Boundary terms in a cluster bound for the spinless t–V model on the honeycomb lattice at n = 1/3

Spinless fermions move on an infinite two-dimensional lattice with sites A and B in each cell. Each cell's bonds, with the far end's cell offset in brackets, are A–B, B–A(1,0), B–A(0,1). Each site has three bonds.

  H = Σ_bonds [−t T_ij + V n_i n_j],

with T_ij = c†_i c_j + h.c. and n_i = c†_i c_i. Here t = 1 and V = 2. There are n = 1/3 fermions per site, or 2/3 per cell, and e is the ground-state energy per site.

Take the cluster A01 B01 A02 B02 B10 A11 B11 A12, with sites numbered 1 to 8 in that order. Sites are named by position, so B10 is site B of cell (1,0). Which equalities between the means of equivalent operators raise its lower bound on e most, once the weights of H's own terms are optimized?

Bounds are rounded outwards (lower ones down, upper ones up). Gaps and percentages come from the printed numbers.

Averaging a ground state over the lattice's symmetries keeps its energy and gives equivalent terms equal means. All sites are equivalent. So if a cluster operator h has the same total coefficient, for each type of term, as one cell of H − μ Σ n_i, then 2e − (2/3)μ = ⟨h⟩, which is at least the lowest level λ of h over all sectors of particle number. Each bound has its own best μ, and a cluster's means refer to a mixture of the lowest states of h with the right density. The cluster has the bonds 12 23 26 34 48 56 67 78. Equal weights give
  h = −0.375(T_12 + T_23 + T_26 + T_34 + T_48 + T_56 + T_67 + T_78) + 0.75(n_1 n_2 + n_2 n_3 + n_2 n_6 + n_3 n_4 + n_4 n_8 + n_5 n_6 + n_6 n_7 + n_7 n_8) − μ[0.25(n_1 + n_2 + n_3 + n_4 + n_5 + n_6 + n_7 + n_8)],
and e ≥ −0.6897 at μ ≈ −0.80. The largest sector has 70 states. Some of the means that should agree are (uncertified)
  T_12 0.641, T_23 0.368, T_26 0.398, T_34 0.449, T_48 0.727;
  n_1 n_2 0.006, n_2 n_3 0.027, n_2 n_6 0.058, n_3 n_4 0.021, n_4 n_8 0.015;
  n_1 0.336, n_2 0.363, n_3 0.228, n_4 0.407.
The optimized weights, at μ = −0.47, round to
  h = −0.47(T_12 + T_56)/2 − 0.95(T_23 + T_67)/2 − 0.86 T_26 − 0.52(T_34 + T_78)/2 − 0.2 T_48 + 1.81(n_1 n_2 + n_5 n_6)/2 + 2.05(n_2 n_3 + n_6 n_7)/2 + 0.96 n_2 n_6 + 0.87(n_3 n_4 + n_7 n_8)/2 + 0.31 n_4 n_8 − 0.13(n_1 + n_5)/2 + 0.58(n_2 + n_6)/2 + 0.16(n_3 + n_7)/2 + 0.33(n_4 + n_8)/2.
With 0, 1, 2, … fermions the lowest levels are about 0.00, −0.89, −0.971, −0.971, −0.80, −0.25, 0.89, 2.80, 6.94. The proved minimum gives e ≥ [−0.9711 − 0.47 × 2/3]/2 ≥ −0.6423. A separate certificate, not shown, has less rounded coefficients, and its own minimum over all particle numbers gives −0.6421.

Upper bounds come from trial states. Uncorrelated sites, filled at random, have energy 1/3. A Hartree–Fock state in a tripled cell (densities that differ by up to 0.21 on equivalent sites) gives e ≤ −0.4646. Separate strips holding 11/12 of the bonds, in matrix-product states of bond dimension 120, give e ≤ −0.4813. A gap is the distance from a lower bound to −0.4813, relative to the energy 1/3 + 0.4813 ≈ 0.8146 gained over the uncorrelated sites.

If operators F and G are equivalent in the lattice, a multiple of F − G may be added to h, and the best one forces ⟨F⟩ = ⟨G⟩. Below, operators are averaged over the permutations generated by (1 5)(2 6)(3 7)(4 8). For the five types of operator whose means disagree most, among simple ones on up to three orbitals, imposing just the most violated relation gives
  T_13 − T_24, with mean 0.232: e ≥ −0.6099;
  T_14 − T_17, with mean 0.157: e ≥ −0.6335;
  n_3 T_15 − n_1 T_46, with mean 0.115: e ≥ −0.6349;
  n_2 T_57 − n_1 T_36, with mean 0.102: e ≥ −0.6312;
  T_15 − T_28, with mean 0.089: e ≥ −0.6409.
Each step below makes such trials and keeps the best, reoptimizing all coefficients. An arrow is a translation, and ~ another symmetry.
step | F | G | their sites | ⟨F⟩, ⟨G⟩ before | both after | lower bound | its rise as a share of the starting gap
1 | T_13 | T_24 | A01 A02 ~ B01 B02 | 0.346, 0.114 | 0.183 | −0.6099 | 20%
2 | T_16 | T_38 | A01 A11 → A02 A12 | 0.225, 0.105 | 0.196 | −0.6038 | 3.8%
3 | T_15 | T_28 | A01 B10 ~ B01 A12 | 0.184, 0.0003 | 0.004 | −0.6019 | 1.2%
4 | n_3 T_14 | n_2 T_17 | A02 A01 B02 ~ B01 A01 B11 | −0.001, −0.063 | −0.055 | −0.5996 | 1.4%
5 | n_3 T_45 | n_4 T_18 | A02 B02 B10 ~ B02 A01 A12 | −0.047, −0.088 | −0.064 | −0.5986 | 0.6%
6 | n_3 T_67 | n_3 T_78 | A02 A11 B11 ~ A02 B11 A12 | 0.182, 0.147 | 0.168 | −0.5977 | 0.6%
7 | n_3 T_18 | n_2 T_45 | A02 A01 A12 ~ B01 B02 B10 | −0.099, −0.134 | −0.140 | −0.5966 | 0.7%
8 | n_1 T_57 | n_4 T_16 | A01 B10 B11 ~ B02 A01 A11 | 0.106, 0.055 | 0.060 | −0.5956 | 0.6%
9 | n_1 n_3 | n_3 n_8 | A01 A02 ~ A02 A12 | 0.137, 0.097 | 0.112 | −0.5950 | 0.4%
10 | n_3 T_28 | n_2 T_37 | A02 B01 A12 ~ B01 A02 B11 | −0.020, −0.034 | −0.026 | −0.5948 | 0.1%
11 | n_1 T_67 | n_4 T_12 | A01 A11 B11 ~ B02 A01 B01 | 0.198, 0.173 | 0.184 | −0.5946 | 0.1%
12 | n_1 T_37 | n_1 T_46 | A01 A02 B11 ~ A01 B02 A11 | 0.027, −0.004 | 0.006 | −0.5942 | 0.2%
13 | T_17 | T_14 | A01 B11 ~ A01 B02 | −0.065, −0.086 | −0.071 | −0.5941 | 0.1%
14 | n_1 T_56 | n_2 T_48 | A01 B10 A11 ~ B01 B02 A12 | 0.177, 0.161 | 0.163 | −0.5938 | 0.2%
15 | n_1 T_34 | n_3 T_56 | A01 A02 B02 ~ A02 B10 A11 | 0.203, 0.182 | 0.185 | −0.5936 | 0.1%

Optimizing the weights of H's terms imposes 11 relations and gives −0.6421. Whole families add to that:
family | more relations | lower bound | share of that gap closed
+ n_k T_ij | 57 | −0.5980 | 27%
+ T_ij | 7 | −0.6012 | 25%
+ n_k n_i n_j | 17 | −0.6267 | 10%
+ n_i n_j | 7 | −0.6353 | 4.2%
+ the families on up to two orbitals together | 14 | −0.5973 | 28%
+ the families on up to three orbitals together | 88 | −0.5896 | 33%
The single families' largest mismatches at the optimized weights are n_3 T_15 0.098 against n_1 T_46 −0.017; T_13 0.346 against T_24 0.114; n_1 n_4 n_6 0.055 against n_1 n_3 n_5 0.016; n_2 n_8 0.125 against n_1 n_5 0.086.
The last row took 2 s from a warm start, and the 15 chosen relations reach 92% of its gain over their starting point.

The gap 0.1083 of the best bound splits among the terms of H by the difference of their uncertified means:
term | coefficient per site | mean in the bound | in the best trial state | part of the gap
T_ij | −1.5 | 0.4542 | 0.3871 | 0.1007
n_i n_j | 3 | 0.0306 | 0.0331 | 0.0075
These approximate parts add up to 0.1082.

Result: −0.5896 ≤ e ≤ −0.4813, a gap of 13%. The lower bound comes from adding the families on up to three orbitals together, by a separate certificate that is not shown. The best mean-field energy found, −0.4646, is too high by 0.0167 to 0.1250.